Where Temple's bound loses for ¹Σ⁺, ³Σ⁺ and ³Π in BH₂⁵⁺ (line with spacings R and 2R, R = 1 bohr)

Two electrons move in the continuum around fixed nuclei: H(1), B and H(2) lie on a line in that order, with spacings R and 2R, where R = 1. In atomic units Ĥ = h₁ + h₂ + 1/r₁₂, with h = −∇²/2 − 1/r_H(1) − 5/r_B − 1/r_H(2). Energies omit the nuclear repulsion, 5/1 + 5/2 + 1/3 ≈ 7.833. The point group is C∞v, of whose rotations about the z axis only multiples of 45° are used to sort the states. In each of the sectors ¹Σ⁺ (totally symmetric), ³Σ⁺ and ³Π (transforming like x), the levels are E₀ ≤ E₁ ≤ …, with each multiplet counted once. How is a trial function's residual spread over kinetic energy, and what does weighting it gain?

Bounds are rounded outwards (lower ones and ρ down, upper ones up), and gaps and percentages come from the printed numbers. Gaps, w and w·m are rounded up, and shares of ‖r‖² down.

Certified lower bounds on the levels of h include −14.006 (1σ), −5.028 (2σ), −4.409 (1π), −4.389 (3σ), −2.893 (4σ), −2.473 (2π) and −2.228 (3π). Their sums bound the levels of Ĥ, as the repulsion is positive. Bazley's projection, 1/r₁₂ ≥ (Q r₁₂ Q)⁻¹ with Q spanned by the pairs of 43 orbitals, restores part of it:

sector | some low configurations without repulsion | Bazley's E₀ ≥ | Bazley's E₁ ≥
¹Σ⁺ | (1σ)² −28.012, 1σ 2σ −19.034, 1σ 3σ −18.395 | −25.257 | −17.839
³Σ⁺ | 1σ 2σ −19.034, 1σ 3σ −18.395, 1σ 4σ −16.899 | −17.966 | −17.463
³Π | 1σ 1π −18.415, 1σ 2π −16.479, 1σ 3π −16.234 | −17.312 | −15.874

For a normalized ψ of K symmetrized correlated Gaussians, λ = ⟨Ĥ⟩ is an upper bound and r = (Ĥ − λ)ψ is the residual. If λ < ρ ≤ E₁, then (Ĥ − E₀)(Ĥ − ρ) ≥ 0, which gives Temple's E₀ ≥ λ − ‖r‖²/(ρ − λ). Even with half its kinetic energy, h is certified to stay above −29. So with T the electrons' kinetic energy and any s > 0, Ĥ + c ≥ (T + s)/2 for c = 58 + s/2. Dividing the product by Ĥ + c discounts the residual's short wavelengths, and gives the weighted bound E₀ ≥ λ − μ(ρ + c)/(ρ − λ) for a certified μ ≥ 2⟨r|(T + s)⁻¹|r⟩. Both norms are rounded up far enough to cover the rounding of λ.

Both norms come from m(t) = ⟨r|exp(−tT)|r⟩, in which kinetic energies above about 1/t are damped: ‖r‖² = m(0), and μ must be at least 2∫exp(−st)m(t)dt over t > 0. That integrand is convex, so trapezoids overestimate it, and any μ ≥ Σ w·m will do. The weight w is exp(−st) times the lengths of the intervals beside t, with 2/s for the unbounded one. Each sector's first table has m for several bases, and that sum for the largest, all rounded up. Its second compares some smaller bases' gaps with their error, estimated by the height δ of their λ above the best one.

¹Σ⁺ has ρ = −17.839, s = 20 and c = 68:

t | m, K = 8 | m, K = 32 | m, K = 128 | w | w·m
0 | 97.6 | 14.6 | 3.08 | 5.00×10⁻⁸ | 1.54×10⁻⁷
5×10⁻⁸ | not computed | not computed | 0.699 | 2.00×10⁻⁷ | 1.40×10⁻⁷
2×10⁻⁷ | not computed | not computed | 0.152 | 9.50×10⁻⁷ | 1.45×10⁻⁷
1×10⁻⁶ | not computed | 3.85 | 0.0201 | 4.80×10⁻⁶ | 9.65×10⁻⁸
5×10⁻⁶ | not computed | 1.02 | 0.00515 | 1.90×10⁻⁵ | 9.79×10⁻⁸
2×10⁻⁵ | 44.0 | 0.396 | 0.00175 | 9.50×10⁻⁵ | 1.67×10⁻⁷
0.0001 | 15.1 | 0.137 | 0.000533 | 0.000480 | 2.56×10⁻⁷
0.0005 | 3.21 | 0.0345 | 0.000164 | 0.00189 | 3.10×10⁻⁷
0.002 | 0.874 | 0.00929 | 4.77×10⁻⁵ | 0.00913 | 4.36×10⁻⁷
0.01 | 0.150 | 0.00194 | 8.08×10⁻⁶ | 0.0393 | 3.18×10⁻⁷
0.05 | 0.0299 | 0.000268 | 1.08×10⁻⁶ | 0.0516 | 5.58×10⁻⁸

The sum is at most 2.18×10⁻⁶. With μ = 2.18×10⁻⁶ and λ = −25.0377866 the gap is 2.18×10⁻⁶·50.161/7.1987866 ≤ 0.0000152, against Temple's 3.08/7.1987866 ≤ 0.428. So E₀ ∈ [−25.0378018, −25.0377866].

K | λ | δ | ‖r‖² | μ | Temple gap/δ | weighted gap/δ
2 | −24.509 | 0.529 | 299 | 1.10 | 85 | 16
4 | −24.903 | 0.135 | 207 | 0.294 | 217 | 15
8 | −25.022 | 0.0158 | 97.6 | 0.0350 | 860 | 15
16 | −25.0358 | 0.00199 | 42.9 | 0.00424 | 2995 | 15
32 | −25.03762 | 0.000167 | 14.6 | 0.000396 | 12145 | 17

³Σ⁺ has ρ = −17.463, s = 20 and c = 68:

t | m, K = 16 | m, K = 64 | m, K = 256 | w | w·m
0 | 48.3 | 7.98 | 2.69 | 2.00×10⁻⁷ | 5.38×10⁻⁷
2×10⁻⁷ | not computed | not computed | 0.345 | 1.00×10⁻⁶ | 3.45×10⁻⁷
1×10⁻⁶ | not computed | not computed | 0.0535 | 4.80×10⁻⁶ | 2.57×10⁻⁷
5×10⁻⁶ | not computed | 0.900 | 0.0119 | 1.90×10⁻⁵ | 2.27×10⁻⁷
2×10⁻⁵ | 18.8 | 0.385 | 0.00463 | 9.50×10⁻⁵ | 4.40×10⁻⁷
0.0001 | 6.70 | 0.132 | 0.00167 | 0.000480 | 8.02×10⁻⁷
0.0005 | 2.08 | 0.0344 | 0.000559 | 0.00189 | 1.06×10⁻⁶
0.002 | 0.745 | 0.00995 | 0.000190 | 0.00913 | 1.74×10⁻⁶
0.01 | 0.188 | 0.00232 | 4.05×10⁻⁵ | 0.0393 | 1.60×10⁻⁶
0.05 | 0.0259 | 0.000362 | 4.83×10⁻⁶ | 0.0516 | 2.50×10⁻⁷

The sum is at most 7.26×10⁻⁶. With μ = 7.26×10⁻⁶ and λ = −17.950651 the gap is 7.26×10⁻⁶·50.537/0.487651 ≤ 0.000753, against Temple's 2.69/0.487651 ≤ 5.52. So E₀ ∈ [−17.951404, −17.950651].

K | λ | δ | ‖r‖² | μ | Temple gap/δ | weighted gap/δ
4 | −17.691 | 0.260 | 140 | 0.300 | 2362 | 256
8 | −17.862 | 0.0887 | 88.2 | 0.116 | 2492 | 166
16 | −17.934 | 0.0167 | 48.3 | 0.0255 | 6141 | 164

³Π has ρ = −15.874, s = 20 and c = 68 (its Gaussians also reach ³Φ, which Bazley's bound puts above −15.236):

t | m, K = 8 | m, K = 32 | m, K = 128 | w | w·m
0 | 69.1 | 16.1 | 2.84 | 1.00×10⁻⁶ | 2.84×10⁻⁶
1×10⁻⁶ | not computed | not computed | 0.254 | 5.00×10⁻⁶ | 1.27×10⁻⁶
5×10⁻⁶ | not computed | 3.46 | 0.110 | 1.90×10⁻⁵ | 2.09×10⁻⁶
2×10⁻⁵ | 37.8 | 0.932 | 0.0436 | 9.50×10⁻⁵ | 4.15×10⁻⁶
0.0001 | 16.3 | 0.265 | 0.0129 | 0.000480 | 6.20×10⁻⁶
0.0005 | 3.14 | 0.0793 | 0.00413 | 0.00189 | 7.81×10⁻⁶
0.002 | 0.862 | 0.0234 | 0.00137 | 0.00913 | 1.26×10⁻⁵
0.01 | 0.224 | 0.00552 | 0.000333 | 0.0393 | 1.31×10⁻⁵
0.05 | 0.0458 | 0.000930 | 4.94×10⁻⁵ | 0.0516 | 2.55×10⁻⁶

The sum is at most 5.27×10⁻⁵. With μ = 5.27×10⁻⁵ and λ = −17.29793 the gap is 5.27×10⁻⁵·52.126/1.42393 ≤ 0.00193, against Temple's 2.84/1.42393 ≤ 2.00. So E₀ ∈ [−17.29986, −17.29793].

K | λ | δ | ‖r‖² | μ | Temple gap/δ | weighted gap/δ
2 | −16.775 | 0.523 | 176 | 0.793 | 373 | 88
4 | −17.163 | 0.135 | 127 | 0.227 | 730 | 68
8 | −17.275 | 0.0229 | 69.1 | 0.0379 | 2154 | 62

At most 2.72 m(t) of ‖r‖² can lie at kinetic energies T < 1/t, so the rest lies higher. That share is shown for the largest basis, using a lower bound on its ‖r‖². The table also gives the factors by which the error and the two norms fall as K grows, and the enclosure's width relative to the ionization energy (the ion's ground energy, from a separate trial function, less this level's upper bound: −14.002 + 25.037 = 11.035 for ¹Σ⁺, −14.002 + 17.950 = 3.948 for ³Σ⁺, −14.002 + 17.297 = 3.295 for ³Π).

sector | share of ‖r‖² | K | δ falls by | μ by | ‖r‖² by | width | seconds for the largest basis
¹Σ⁺ | 1 − 2.72·0.152/3.07 ≥ 86% at T > 5000000 | 8 → 32 | 95 | 88 | 6.7 | 0.00014% | 15
³Σ⁺ | 1 − 2.72·0.0535/2.68 ≥ 94% at T > 1000000 | 4 → 16 | 16 | 12 | 2.9 | 0.019% | 49
³Π | 1 − 2.72·0.254/2.82 ≥ 75% at T > 1000000 | 2 → 8 | 23 | 21 | 2.5 | 0.059% | 16